Raising a lower bound with cutting planes, one fixed square at a time: 4 electrons in 4 orbitals of the molecule N#COC1C=C1 with its N–C2 bond stretched to 2.15 Å

The molecule C₄H₃NO (SMILES N#COC1C=C1, with its heavy atoms numbered from the left), with its N–C2 bond stretched from 1.14 to 2.15 Å. Bond lengths in Å: C2–O 1.27. We keep 4 electrons in 4 localized RHF/6-31G orbitals, and freeze the other 38. Filled in the mean field: 1 = π(N–C2), 2 = pz(N). Empty: 3 = π*(N–C2), 4 = πz*(C2–O).

Let a_p and b_p remove an up and a down electron from orbital p, and E_pq = a_p†a_q + b_p†b_q. Then H = Σ h_pq E_pq + ½ Σ (pq|rs) (E_pq E_rs − δ_qr E_ps) is defined by these rounded integrals, with h_pq = h_qp and (pq|rs) = (qp|rs) = (rs|pq). Any others are set to zero. That can drop small repulsion integrals, apart from their mean field, which we add to h. With that and the rounding, this H is only a model of the active space. Energies are in millihartree.
h11 = −1580, h22 = −1864, h33 = −1290, h44 = −977, h13 = −386, h24 = 118
(11|11) = 428, (11|22) = 448, (11|33) = 404, (11|44) = 321, (22|22) = 644, (22|33) = 367, (22|44) = 242, (33|33) = 457, (33|44) = 429, (44|44) = 561
(12|12) = 20, (13|13) = 168, (14|14) = 9, (23|23) = 12, (24|24) = 19, (34|34) = 19
(11|13) = 70, (11|24) = −25, (22|13) = 166, (22|24) = −70, (33|13) = −33, (33|24) = 3, (44|13) = −126, (44|24) = 42
(12|14) = −2, (12|23) = 15, (12|34) = −5, (13|24) = −47, (14|23) = −4, (14|34) = −12

E₀ is the lowest energy of this finite-basis H for 4 electrons with total spin 0. ⟨H⟩ is linear in the moments γ_pq = ⟨E_pq⟩ and Γ(pq|rs) = ⟨E_pq E_rs⟩ − δ_qr γ_ps, the spin-free one- and two-electron reduced density matrices (RDMs). As H is real, we can take the state to be real, with γ_pq = γ_qp and Γ(pq|rs) = Γ(rs|pq) = Γ(qp|sr). Minimizing ⟨H⟩ over all values of the moments that meet a chosen set of necessary conditions is a semidefinite program, and gives a lower bound (the variational 2-RDM method, or bootstrap).

Our operators are the excitations E_pq, the triplet excitations M_pq = √6 b_p†a_q, the singlet pairs S_pq = b_q a_p + b_p a_q, the triplet pairs T_pq = √6 a_q a_p, the hole pairs S† and T†, and c_p = √2 a_p and c†. The square roots only clear fractions. Averaging a state over all directions of its spin leaves γ and Γ unchanged, so we always do so, for trial states too. Then γ and Γ determine the averages of our operators' products. Normal ordering gives
⟨E_pq†E_rs⟩ = δ_pr γ_qs + Γ(qp|rs)
⟨M_pq†M_rs⟩ = 3δ_pr γ_qs − Γ(qp|rs) − 2Γ(qs|rp)
⟨S_pq†S_rs⟩ = Γ(pr|qs) + Γ(ps|qr)
⟨T_pq†T_rs⟩ = Γ(pr|qs) − Γ(ps|qr)
For holes, add 2δ_pq w_rs + 2δ_rs w_pq − δ_ps w_rq − δ_rq w_ps to each Γ(pq|rs), where w = δ − γ.

The N-representability conditions that we impose are:
- Sum rules, two for the number of electrons and one for the total spin: R = Σ γ_pp − 4, R_pq = Σ_r Γ(pq|rr) − 3γ_pq and V_pq = Σ_r Γ(pr|rq) are zero.
- Box bounds: 0 ≤ γ_pp ≤ 2, 0 ≤ Γ(pp|qq) ≤ 4, and any other γ is within ±1 and Γ within ±2.
- ⟨A†A⟩ ≥ 0 for each single operator A above.
- The square O†O has ⟨O†O⟩ ≥ 0 for every real combination O of the operators in a chosen basis, so that their moment matrix ⟨A†B⟩ is positive semidefinite. It has a block for each type of operator, and the constant 1 counts as type E. Complete blocks give the P (S, T), Q (S†, T†) and G (E, M) conditions.

This H is small enough to diagonalize, so we do that first. To make a trial state, we take the main kets of the exact lowest state, and optimize and round their amplitudes. This trial state, which we don't normalize, gives an upper bound. In its kets, pq creates the singlet pair a_p†b_q† + a_q†b_p†, and pp creates a_p†b_p†.
ψ = 200|11 22⟩ − 88|22 33⟩ + 25|11 24⟩ + 23|13 24⟩ − 18|13 22⟩ + 16|24 33⟩ − 7|11 44⟩ − 3|13 44⟩
Its energy is U ≈ −4159.310, and its correlation energy, counted from its first ket, is 95. The orbitals hold 1.63, 1.92, 0.37 and 0.08 electrons. By the gap we mean U minus the lower bound, and by a gain or loss a rise or fall of the lower bound. We also solve with complete blocks beforehand, and use that bound and E₀ to judge our progress and decide when to stop.

We start with these operators in the basis:
Complete blocks: S†, T†
The bound is then −4372.2.

Instead of enlarging the basis, we now add cutting planes: single conditions ⟨O†O⟩ ≥ 0, in which O has up to 4 terms with fixed coefficients. The most violated cut on a few operators is the lowest eigenvector of their moment matrix at the minimizer. We also try 1 − θ times that matrix plus θ times the trial state's, which favours an O that nearly annihilates ψ. The eigenvectors are scaled and rounded to integers.

If the square averages to −v at the minimizer and to s in ψ, then moving the minimizer a fraction v/(v + s) of the way to ψ satisfies the cut. So its gain has the ceiling gap × v/(v + s). At each step we search all the operators, in the basis or not, for small sets that give a violated cut, and shortlist up to ten by cheap estimates that use ψ. We make their cuts for θ = 0, 0.5, 0.8 and 0.95, and discard any that the minimizer satisfies. We try the rest by solving again, and keep the best. Those that we show or work through are picked afterwards: the winner, and a random sample that favours cuts from the same set. Choices are made before rounding, and ties or very near ties are broken arbitrarily. Gains, losses and computed bounds follow from the rounded gaps, so a very small gain or loss shows as zero. Moments, matrix entries, weights and other diagnostics are each rounded from unrounded values, so they can disagree in the last digits, or show as zero when small. Numbers are computed in floating point unless they are called proved. Proved bounds are rounded outwards, and the windows between them come from the printed numbers, as do percentages. By the minimizer we mean the optimal moments, taken near their analytic centre if they aren't unique.

The dual solution is a certificate: it writes ⟨H⟩ as the bound plus nonnegative terms, such as weighted squares. A term's slack is its value in ψ, so the slacks add up to the gap and show where the bound, or ψ, falls short. In a tight certificate, an operator's square can therefore have a large weight only if the operator nearly annihilates ψ. A certificate's split into squares isn't unique, so squares that we quote in different places can come from different splits.

Step 1. The gap is 212.9. We try 22 cuts, and show 8.
Slack in each block or other part of the certificate, leaving out any that rounds to zero: single operators 1, S† 133, T† 79.
The minimizer has Γ(13|22) = −0.96 (−0.08 in ψ; coefficient 332 in ⟨H⟩, counting every term with this moment) and Γ(13|44) = 0.78 (0.07 in ψ; coefficient −252 in ⟨H⟩). For A = E13, B = E22, C = E31 and D = E44,
⟨A†A⟩ = γ33 + Γ(13|31) = 0.56
⟨A†B⟩ = Γ(13|22) = −0.96, ⟨B†B⟩ = γ22 + Γ(22|22) = 1.92
⟨A†C⟩ = Γ(13|13) = −0.845, ⟨B†C⟩ = Γ(13|22) = −0.96, ⟨C†C⟩ = γ11 + Γ(13|31) = 1.43
⟨A†D⟩ = Γ(13|44) = 0.78, ⟨B†D⟩ = Γ(22|44) = 0.69, ⟨C†D⟩ = Γ(13|44) = 0.78, ⟨D†D⟩ = γ44 + Γ(44|44) = 0.73
In ψ, these entries are 0.42; −0.08, 3.77; −0.64, −0.08, 1.68; 0.074, 0.074, 0.074, 0.08.
θ | O | ⟨O†O⟩ | in ψ | ceiling | gain
0 | A + B + C − D | −5.4 | 3.9 | 124 | 49.3
0.5 | 3A − 3D + 2C + B | −28 | 3.8 | 187 | 81.4
0.8 | 4A − 4D + 2C + B | −40 | 3.1 | 198 | 79.5
0.95 | 10D − 8A − 4C − B | −144 | 3.4 | 208 | 51.0
0.5 | 3 E13 − 3 E44 + E22 | −10 | 6.0 | 133 | 30.8
0.5 | 2 E13 − 2 E44 + E31 | −6.1 | 0.24 | 205 | 59.5
0.95 | 6 M34 − M32 − M43 | −14 | 4.8 | 159 | 0.9
0.95 | 6 S44 + S33 | −20 | 0.8 | 205 | 7.0
We keep the square of 3 E13 − 3 E44 + 2 E31 + E22. To see why E13 and E31 go together, note that E13|22 33⟩ = E31|11 22⟩. These kets have amplitudes −88 and 200 in ψ, so they cancel in E13 + 0.44 E31. Its square averages to 0.18 in ψ, against 0.42 for E13 alone.

Step 2. The gap is 131.5. We try 16 cuts, and show 9.
Slack by part: cuts 16, S† 68, T† 48.
Terms with most slack, taking at most one from each block: the square of T12† − 0.92 T34† + 0.82 T14† + 0.78 T23† with weight 11 has 43; the square of S44† + 0.61 S24† − 0.55 S13† + 0.54 S33† + … with weight 10 has 40; the square of E13 − E44 + 0.67 E31 + 0.33 E22 with weight 38 has 16.
The minimizer has Γ(34|34) = −1.09 (0.00 in ψ; coefficient 19 in ⟨H⟩) and Γ(23|43) = 0.71 (0.00 in ψ; coefficient 0 in ⟨H⟩). For A = M32, B = M34 and C = M43,
⟨A†A⟩ = 3γ22 − 2Γ(22|33) − Γ(23|32) = 2.19
⟨A†B⟩ = 3γ24 − Γ(23|34) − 2Γ(24|33) = 2.38, ⟨B†B⟩ = 3γ44 − 2Γ(33|44) − Γ(34|43) = 1.8918
⟨A†C⟩ = −3Γ(23|43) = −2.127, ⟨B†C⟩ = −3Γ(34|34) = 3.285, ⟨C†C⟩ = 3γ33 − 2Γ(33|44) − Γ(34|43) = 1.014
In ψ, these entries are 4.76; 0.50, 0.139; 0, 0, 1.01.
θ | O | ⟨O†O⟩ | in ψ | ceiling | gain
0 | A − B + C | −10 | 4.9 | 88 | 8.6
0.5 | 2B − 2C − A | −30 | 7.4 | 105 | 7.6
0.8 | 3B − 2C − A | −39 | 7.1 | 111 | 7.0
0.95 | 6B − A − C | −0.93 | 4.8 | 21.3 | 0.0
0 | 2 E24 − E13 − E22 − E31 | −6.2 | 3.6 | 83 | 27.1
0.5 | 2 E13 − 2 E24 + E22 − E42 | −8.8 | 6.9 | 74 | 22.4
0 | 4 E24 − 3 E22 − 2 E31 | −18 | 32 | 47 | 8.0
0 | M23 + M34 − M43 | −8.2 | 0.81 | 120 | 5.9
0 | S22 − S24 | −2.0 | 3.4 | 49 | 7.1
We keep the square of 2 E24 − E13 − E22 − E31.

Step 3. The gap is 104.4. We try 16 cuts, and show 7.
The minimizer has Γ(34|34) = −1.39 (0.00 in ψ; coefficient 19 in ⟨H⟩) and Γ(23|43) = 0.92 (0.00 in ψ; coefficient 0 in ⟨H⟩). For A = E34, B = E43 and C = E32,
⟨A†A⟩ = γ44 + Γ(34|43) = 0.22
⟨A†B⟩ = Γ(34|34) = −1.39, ⟨B†B⟩ = γ33 + Γ(34|43) = 0.06
⟨A†C⟩ = γ24 + Γ(23|34) = 0.55, ⟨B†C⟩ = Γ(23|43) = 0.92, ⟨C†C⟩ = γ22 + Γ(23|32) = 1.47
In ψ, these entries are 0.046; 0, 0.34; 0.166, 0, 1.59.
θ | O | ⟨O†O⟩ | in ψ | ceiling | gain
0 | 2A + 2B − C | −14 | 2.5 | 89 | 5.6
0.8 | 3A + 2B − C | −20 | 2.4 | 93 | 5.3
0.95 | 7A + 2B − C | −38 | 2.9 | 97 | 3.3
0.8 | 2 E34 − E23 + E43 | −8.2 | 0.41 | 99 | 5.0
0.8 | E34 + E43 | −2.5 | 0.38 | 91 | 4.7
0.8 | M34 − M43 | −6.6 | 1.2 | 88 | 3.8
0.8 | 2 S44 + S33 | −10 | 0.7 | 98 | 5.0
We keep the square of 2 E34 + 2 E43 − E32. Since E34 takes an electron from the nearly empty πz*(C2–O), it nearly annihilates ψ, and its square averages to only 0.046 there.

Step 4. The gap is 98.8. We try 11 cuts, and show 6.
The minimizer has Γ(13|33) = 0.43 (0.09 in ψ; coefficient −66 in ⟨H⟩) and Γ(34|34) = −0.32 (0.00 in ψ; coefficient 19 in ⟨H⟩). For A = S13, B = S33, C = S44 and D = S11,
⟨A†A⟩ = Γ(11|33) + Γ(13|31) = 0.31
⟨A†B⟩ = 2Γ(13|33) = 0.86, ⟨B†B⟩ = 2Γ(33|33) = 1.22
⟨A†C⟩ = 2Γ(14|34) = 0.57, ⟨B†C⟩ = 2Γ(34|34) = −0.64, ⟨C†C⟩ = 2Γ(44|44) = 0.44
⟨A†D⟩ = 2Γ(11|13) = −0.03, ⟨B†D⟩ = 2Γ(13|13) = −1.49, ⟨C†D⟩ = 2Γ(14|14) = −0.47, ⟨D†D⟩ = 2Γ(11|11) = 2.74
In ψ, these entries are 0.11; 0.177, 0.63; 0, 0, 0.005; −0.186, −1.28, 0, 3.16.
θ | O | ⟨O†O⟩ | in ψ | ceiling | gain
0 | 2A − 2B − 2C − D | −14 | 0.3 | 97 | 12.4
0.8 | 3A − 3B − 3C − D | −28 | 0.1 | 98 | 10.2
0.5 | 3 E13 − 2 E24 + 2 E31 − 2 E44 | −8.3 | 2.1 | 79 | 11.2
0.95 | 3 E14 + 2 E34 | −3.5 | 0.02 | 98 | 4.4
0.5 | 2 M33 + M13 | −3.6 | 0.52 | 86 | 2.6
0 | 3 S13 − 3 S44 − 2 S33 | −17 | 1.4 | 91 | 7.5
We keep the square of 2 S13 − 2 S33 − 2 S44 − S11. Note that S33|22 33⟩ = S11|11 22⟩. These kets have amplitudes −88 and 200 in ψ, so they cancel in S33 + 0.44 S11. Its square averages to 0.11 in ψ, against 0.63 for S33 alone.

Step 5. The gap is 86.4. We try 15 cuts, and show 6.
Terms with most slack: the square of E24 − 0.5 E13 − 0.5 E22 − 0.5 E31 with weight 26 has 24; the square of S24† + 0.97 S44† + 0.36 S22† − 0.3 S13† + … with weight 7.2 has 23; the square of E13 − E44 + 0.67 E31 + 0.33 E22 with weight 43 has 18.
The minimizer has Γ(13|42) = 0.91 (−0.21 in ψ; coefficient −94 in ⟨H⟩) and Γ(13|44) = 0.29 (0.07 in ψ; coefficient −252 in ⟨H⟩). For A = E13, B = E24, C = E31 and D = E44,
⟨A†A⟩ = γ33 + Γ(13|31) = 0.91
⟨A†B⟩ = Γ(13|42) = 0.91, ⟨B†B⟩ = γ44 + Γ(24|42) = 1.42
⟨A†C⟩ = Γ(13|13) = −0.86, ⟨B†C⟩ = Γ(13|24) = 0.17, ⟨C†C⟩ = γ11 + Γ(13|31) = 1.41
⟨A†D⟩ = Γ(13|44) = 0.29, ⟨B†D⟩ = Γ(24|44) = −0.41, ⟨C†D⟩ = Γ(13|44) = 0.29, ⟨D†D⟩ = γ44 + Γ(44|44) = 0.90
In ψ, these entries are 0.42; −0.205, 0.15; −0.64, 0.32, 1.68; 0.074, −0.01, 0.07, 0.08.
θ | O | ⟨O†O⟩ | in ψ | ceiling | gain
0 | 3A − 2B + 2C − 2D | −8.6 | 2.1 | 69 | 9.7
0.8 | 3A − 3D − 2B + 2C | −8.6 | 1.7 | 72 | 9.1
0.8 | 2 E14 + E34 | −1.5 | 0.02 | 85 | 3.9
0 | 2 M24 − 2 M44 + M11 + M42 | −11 | 5.7 | 57 | 2.0
0 | 2 M33 + M13 | −4.7 | 0.52 | 78 | 2.1
0.5 | 2 M24 − M44 | −3.4 | 0.11 | 84 | 2.0
We keep the square of 3 E13 − 2 E24 + 2 E31 − 2 E44.

Step 6. The gap is 76.7. We try 14 cuts, and show 4.
Slack by part: single operators 1, cuts 32, S† 31, T† 13.
The minimizer has Γ(14|43) = −0.58 (−0.04 in ψ; coefficient −24 in ⟨H⟩) and Γ(14|41) = −0.48 (−0.05 in ψ; coefficient 9 in ⟨H⟩). For A = E14 and B = E34,
⟨A†A⟩ = γ44 + Γ(14|41) = 0.12
⟨A†B⟩ = Γ(14|43) = −0.584, ⟨B†B⟩ = γ44 + Γ(34|43) = 0.28
In ψ, these entries are 0.0303; −0.0368, 0.046.
θ | O | ⟨O†O⟩ | in ψ | ceiling | gain
0 | A + B | −0.77 | 0.003 | 76 | 8.4
0 | 2 M33 + M13 + M24 | −8.1 | 0.53 | 72 | 5.9
0.8 | 2 M33 + M13 | −5.2 | 0.52 | 70 | 5.4
0.8 | 2 M23 − 2 M34 − M43 | −19 | 1.1 | 73 | 0.2
We keep the square of E14 + E34. Since E14 takes an electron from the nearly empty πz*(C2–O), it nearly annihilates ψ, and its square averages to only 0.030 there.

Step 7. The gap is 68.3. We try 15 cuts, and show 8.
The minimizer has Γ(22|22) = 0.00 (1.85 in ψ) and Γ(24|44) = −0.59 (−0.01 in ψ; coefficient 84 in ⟨H⟩). For A = E22, B = E24 and C = E44,
⟨A†A⟩ = γ22 + Γ(22|22) = 0.96
⟨A†B⟩ = γ24 + Γ(22|24) = 0.97, ⟨B†B⟩ = γ44 + Γ(24|42) = 0.734
⟨A†C⟩ = Γ(22|44) = 0.37, ⟨B†C⟩ = Γ(24|44) = −0.587, ⟨C†C⟩ = γ44 + Γ(44|44) = 0.368
In ψ, these entries are 3.77; 0.20, 0.15; 0.07, −0.012, 0.08.
θ | O | ⟨O†O⟩ | in ψ | ceiling | gain
0 | A − B − C | −1.8 | 3.4 | 23.6 | 2.1
0.5 | 3B + 3C − A | −7.7 | 4.0 | 45 | 0.5
0.8 | 6C + 4B − A | −14 | 6.0 | 48 | 0.3
0.95 | 11C + 5B − A | −19 | 12 | 42 | 0.1
0 | 2 E22 − 2 E24 − 2 E44 − E42 | −11 | 15 | 28.9 | 2.6
0.8 | 2 M24 − M44 | −5.9 | 0.11 | 67 | 1.1
0.5 | 2 M44 − M42 | −5.2 | 5.2 | 34 | 1.0
0 | S22 − S24 | −1.7 | 3.4 | 22.8 | 2.4
We keep the square of 2 E22 − 2 E24 − 2 E44 − E42.

Step 8. The gap is 65.7. We try 14 cuts, and show 5.
The minimizer has Γ(22|24) = 0.70 (0.11 in ψ; coefficient −140 in ⟨H⟩) and Γ(13|24) = 0.80 (0.32 in ψ; coefficient −94 in ⟨H⟩). For A = E24, B = E22, C = E31 and D = E33,
⟨A†A⟩ = γ44 + Γ(24|42) = 1.005
⟨A†B⟩ = γ24 + Γ(22|24) = 1.213, ⟨B†B⟩ = γ22 + Γ(22|22) = 2.02
⟨A†C⟩ = Γ(13|24) = 0.800, ⟨B†C⟩ = Γ(13|22) = −0.06, ⟨C†C⟩ = γ11 + Γ(13|31) = 1.53
⟨A†D⟩ = Γ(24|33) = −0.138, ⟨B†D⟩ = Γ(22|33) = 1.02, ⟨C†D⟩ = γ13 + Γ(13|33) = 0.60, ⟨D†D⟩ = γ33 + Γ(33|33) = 1.20
In ψ, these entries are 0.151; 0.20, 3.77; 0.324, −0.08, 1.685; −0.145, 0.677, 0.084, 0.684.
θ | O | ⟨O†O⟩ | in ψ | ceiling | gain
0 | 3A − 2B − 2C + 2D | −11 | 11 | 33 | 6.2
0.5 | 4A + 3D − 2B − 2C | −14 | 8.8 | 40 | 6.2
0.8 | 9A + 4D − 3C − 2B | −5.8 | 4.5 | 37 | 0.1
0 | 4 E22 − 4 E24 − 3 E33 | −7.4 | 43 | 9.6 | 0.4
0 | S14 − S34 | −0.76 | 0.003 | 65 | 0.2
We keep the square of 3 E24 − 2 E22 − 2 E31 + 2 E33.

Step 9. The gap is 59.5. We try 16 cuts, and show 5.
Terms with most slack: the square of S24† + 0.87 S44† − 0.49 S13† + 0.44 S22† + … with weight 6.2 has 16; the square of E13 − E44 + 0.67 E31 + 0.33 E22 with weight 35 has 15.
The minimizer has Γ(22|24) = 0.68 (0.11 in ψ; coefficient −140 in ⟨H⟩) and Γ(13|44) = 0.54 (0.07 in ψ; coefficient −252 in ⟨H⟩). For A = E24, B = E44, C = E22 and D = E31,
⟨A†A⟩ = γ44 + Γ(24|42) = 1.03
⟨A†B⟩ = Γ(24|44) = −0.25, ⟨B†B⟩ = γ44 + Γ(44|44) = 0.66
⟨A†C⟩ = γ24 + Γ(22|24) = 1.17, ⟨B†C⟩ = Γ(22|44) = 0.52, ⟨C†C⟩ = γ22 + Γ(22|22) = 2.39
⟨A†D⟩ = Γ(13|24) = 0.78, ⟨B†D⟩ = Γ(13|44) = 0.54, ⟨C†D⟩ = Γ(13|22) = 0.11, ⟨D†D⟩ = γ11 + Γ(13|31) = 1.81
In ψ, these entries are 0.15; −0.012, 0.08; 0.20, 0.07, 3.77; 0.324, 0.074, −0.08, 1.68.
θ | O | ⟨O†O⟩ | in ψ | ceiling | gain
0 | 3A + 3B − 2C − 2D | −7.7 | 15 | 20.2 | 6.3
0.5 | 4A + 4B − 2D − C | −5.5 | 4.9 | 31 | 0.6
0.5 | 7 M24 − M42 | −8.1 | 3.9 | 40 | 1.7
0 | 2 M24 − M44 | −1.9 | 0.11 | 56 | 0.7
0 | 3 M44 − 2 M42 | −5.5 | 20 | 12.8 | 0.3
We keep the square of 3 E24 + 3 E44 − 2 E22 − 2 E31.

Step 10. The gap is 53.2. We try 14 cuts, and show 7.
Slack by part: cuts 45, S† 7, T† 1.
The minimizer has Γ(23|43) = −0.68 (0.00 in ψ; coefficient 0 in ⟨H⟩) and Γ(34|34) = 0.65 (0.00 in ψ; coefficient 19 in ⟨H⟩). For A = E23, B = E34 and C = E43,
⟨A†A⟩ = γ33 + Γ(23|32) = 0.08
⟨A†B⟩ = Γ(23|43) = −0.68, ⟨B†B⟩ = γ44 + Γ(34|43) = 0.16
⟨A†C⟩ = Γ(23|34) = 0.12, ⟨B†C⟩ = Γ(34|34) = 0.65, ⟨C†C⟩ = γ33 + Γ(34|43) = 0.32
In ψ, these entries are 0.03; 0, 0.046; 0.072, 0, 0.34.
θ | O | ⟨O†O⟩ | in ψ | ceiling | gain
0 | A + B − C | −2.3 | 0.27 | 48 | 0.5
0.5 | 2A + 2B − C | −7.2 | 0.36 | 51 | 0.5
0.95 | 3A + 2B − C | −10 | 0.4 | 51 | 0.6
0.8 | 3 E14 − E43 | −2.7 | 0.61 | 43 | 0.4
0.8 | M11 − M22 + M33 − M44 | −2.6 | 0 | 53 | 0.5
0.95 | M22 + M44 | −0.64 | 0 | 53 | 0.5
0 | S13 − S44 | −1.3 | 0.11 | 49 | 0.4
We keep the square of 3 E23 + 2 E34 − E43. Note that E23|24 33⟩ = −E43|22 33⟩. These kets have amplitudes 16 and −88 in ψ, so they cancel in E23 − 0.18 E43. Its square averages to 0.015 in ψ, against 0.030 for E23 alone.

Step 11. The gap is 52.6. We try 10 cuts, and show 6.
The minimizer has Γ(14|34) = 0.18 (0.00 in ψ; coefficient −24 in ⟨H⟩) and Γ(13|33) = 0.24 (0.09 in ψ; coefficient −66 in ⟨H⟩). For A = S13, B = S24, C = S33 and D = S44,
⟨A†A⟩ = Γ(11|33) + Γ(13|31) = 0.522
⟨A†B⟩ = Γ(12|34) + Γ(14|32) = 0.356, ⟨B†B⟩ = Γ(22|44) + Γ(24|42) = 0.963
⟨A†C⟩ = 2Γ(13|33) = 0.485, ⟨B†C⟩ = 2Γ(23|43) = −0.328, ⟨C†C⟩ = 2Γ(33|33) = 0.95
⟨A†D⟩ = 2Γ(14|34) = 0.3616, ⟨B†D⟩ = 2Γ(24|44) = −0.2536, ⟨C†D⟩ = 2Γ(34|34) = 0.0898, ⟨D†D⟩ = 2Γ(44|44) = 0.4020
In ψ, these entries are 0.1063; 0, 0.148; 0.177, 0, 0.63; 0, −0.0239, 0, 0.0051.
θ | O | ⟨O†O⟩ | in ψ | ceiling | gain
0 | 3A − 2B − 2C − 2D | −4.4 | 1.8 | 37 | 0.3
0.5 | 4A − 3D − 2B − 2C | −7.1 | 1.7 | 42 | 1.0
0.8 | 5A − 5D − 2B − 2C | −10 | 1.9 | 44 | 0.8
0.95 | 7D − 3A + 2B + C | −0.33 | 0.70 | 16.9 | 0.0
0.5 | 4 E44 − 3 E13 + 2 E24 − 2 E31 | −2.3 | 1.4 | 33 | 0.5
0.8 | M11 + M33 | −0.74 | 0 | 53 | 0.6
We keep the square of 4 S13 − 3 S44 − 2 S24 − 2 S33. Note that S13|13 22⟩ = S33|22 33⟩. These kets have amplitudes −18 and −88 in ψ, so they cancel in S13 − 0.2 S33. Its square averages to 0.061 in ψ, against 0.11 for S13 alone.

Steps 12 to 14, showing only what we keep:
step | gap | θ | O | ⟨O†O⟩ | in ψ | ceiling | gain
12 | 51.6 | 0.8 | 4 E14 + 4 E21 − 2 E43 + E41 | −11 | 1.4 | 46 | 0.5
13 | 51.1 | 0 | 5 E44 − 4 E13 − 4 E31 + 3 E24 | −6.0 | 7.4 | 22.9 | 0.6
14 | 50.5 | 0.5 | 4 S34 − S12 | −2.9 | 0.78 | 40 | 0.4

With 14 cuts, the bound is −4209.4 and the gap is 50.1. We stop here, because our limited search finds no candidate that gains much, though a wider one might. These are the cuts' weights in the final certificate, and what each is now worth:
step | gain when added | weight now | loss if removed now
1 | 81.4 | 3.4 | 67.5
2 | 27.1 | 0 | 0.0
3 | 5.6 | 0 | 0.0
4 | 12.4 | 0.81 | 10.4
5 | 9.7 | 4.3 | 15.9
6 | 8.4 | 22 | 14.4
7 | 2.6 | 0 | 0.0
8 | 6.2 | 0.46 | 5.5
9 | 6.3 | 1.1 | 5.6
10 | 0.6 | 0 | 0.0
11 | 1.0 | 0.22 | 1.3
12 | 0.5 | 0.068 | 0.6
13 | 0.6 | 0.13 | 0.7
14 | 0.4 | 0.19 | 0.4
Putting the cuts' terms into the basis instead (21 more operators), so that the solver can choose the coefficients, leaves a gap of 1.534.

For comparison, we can always take the most violated cut that we find, with θ = 0. To offset the factors √6, we divide the violations in blocks M, T and T† by 3 before comparing them. That gives these cuts and gaps: 2 S33 + 2 S44 − S24 → 208.3; E13 + E22 + E31 − E44 → 149.2; 3 S44 − 2 S13 + 2 S33 + S11 → 143.2; 2 E24 − E22 − E31 + E44 → 126.8; 2 E13 − 2 E24 − 2 E44 + E31 → 109.0; 2 S24 + 2 S33 − S44 → 108.0; 2 S13 − 2 S33 − S11 → 100.7; 3 S33 − 2 S13 + 2 S24 + S11 → 99.8; 4 E13 − 3 E44 + 2 E31 + E22 → 83.6; E14 + E21 − E23 → 83.3. After as many cuts, the search above had 52.6.

Completing every block, which gives all of P, Q and G, would leave a gap of 0.965. Adding the T1 and T2 conditions as well, ⟨O†O + OO†⟩ ≥ 0 for every cubic O, would leave 0.318.

For a proof in whole numbers, we take the conditions that we chose, and leave out operators or split blocks wherever that loses little. We then search for whole numbers near their sum-of-squares certificate for 4⟨H⟩, by lattice reduction and simulated annealing, having found nothing good enough for 2⟨H⟩. Each Gram matrix Z below is given by its lower triangle. It is positive semidefinite, since in Gaussian elimination no pivot is negative, and a zero pivot has only zeros beside it, and so Σ Z_AB ⟨A†B⟩ ≥ 0.

S22†: 567
S13†: 30 311
S11†: 20 265 238
S24†: −150 −18 −4 50
S33†: 12 71 67 0 20
S44†: 19 −8 1 4 3 9
Pivots: 567, 309, 12, 2.0, 0.20, 0.16

S12†: 692
S23†: 432 291
S14†: −82 −53 15
S34†: −50 −29 3 6
Pivots: 692, 21, 5.1, 0.70

T12†: 470
T23†: −246 130
T14†: −64 33 9
T34†: −34 17 5 3
Pivots: 470, 1.2, 0.09, 0

T13†: 13
T24†: −2 2
Pivots: 13, 1.7

Single squares, with |O|² = O†O: 14|3 E13 − 3 E44 + 2 E31 + E22|² + 17|3 E13 − 2 E24 + 2 E31 − 2 E44|² + 80|E14 + E34|² + 2|3 E24 − 2 E22 − 2 E31 + 2 E33|² + 4|3 E24 + 3 E44 − 2 E22 − 2 E31|² + 14|S34|² + 4|2 S13 − 2 S33 − 2 S44 − S11|²
Sum rules: −1759 R + 421 R11 − 216 R13 + 209 R22 + 92 R24 + 854 R33 + 839 R44 − 49 V11 − 252 V13 − 93 V22 + 20 V24 − 20 V33 − V44
Subtract the averages of all these from 4⟨H⟩. For example, these coefficients of 4⟨H⟩ split as follows:
γ24: 944 = −72 (single squares) + 806 (S†) + 486 (T†) − 276 (sum rules)
Γ(12|21): 80 = 692 (S†) − 470 (T†) − 142 (sum rules)
Γ(13|13): 672 = 404 (single squares) + 268 (S†)
Γ(13|22): 1328 = 188 (single squares) + 864 (S†) + 492 (T†) − 216 (sum rules)
Γ(13|24): −376 = −208 (single squares) − 100 (S†) − 68 (T†)
Γ(13|42): −376 = −204 (single squares) − 106 (S†) − 66 (T†)
Γ(13|44): −1008 = −808 (single squares) + 6 (S†) + 10 (T†) − 216 (sum rules)
The remainder is −16864 − γ22 + 5γ44 + Γ(11|33) + 4Γ(23|34) + 4Γ(44|44), which by the box bounds is at least −16874.
So E₀ ≥ −16874/4. The computed bound was −4209.4, so this shorter proof gives up 9.1.

With the trial state, we have proved −4218.5 ≤ E₀ ≤ −4159.3, a window of 59.2, or 62% of ψ's correlation energy. Our earlier diagonalization gave E₀ ≈ −4159.6, so the lower bound is off by 58.9 and the upper by 0.3.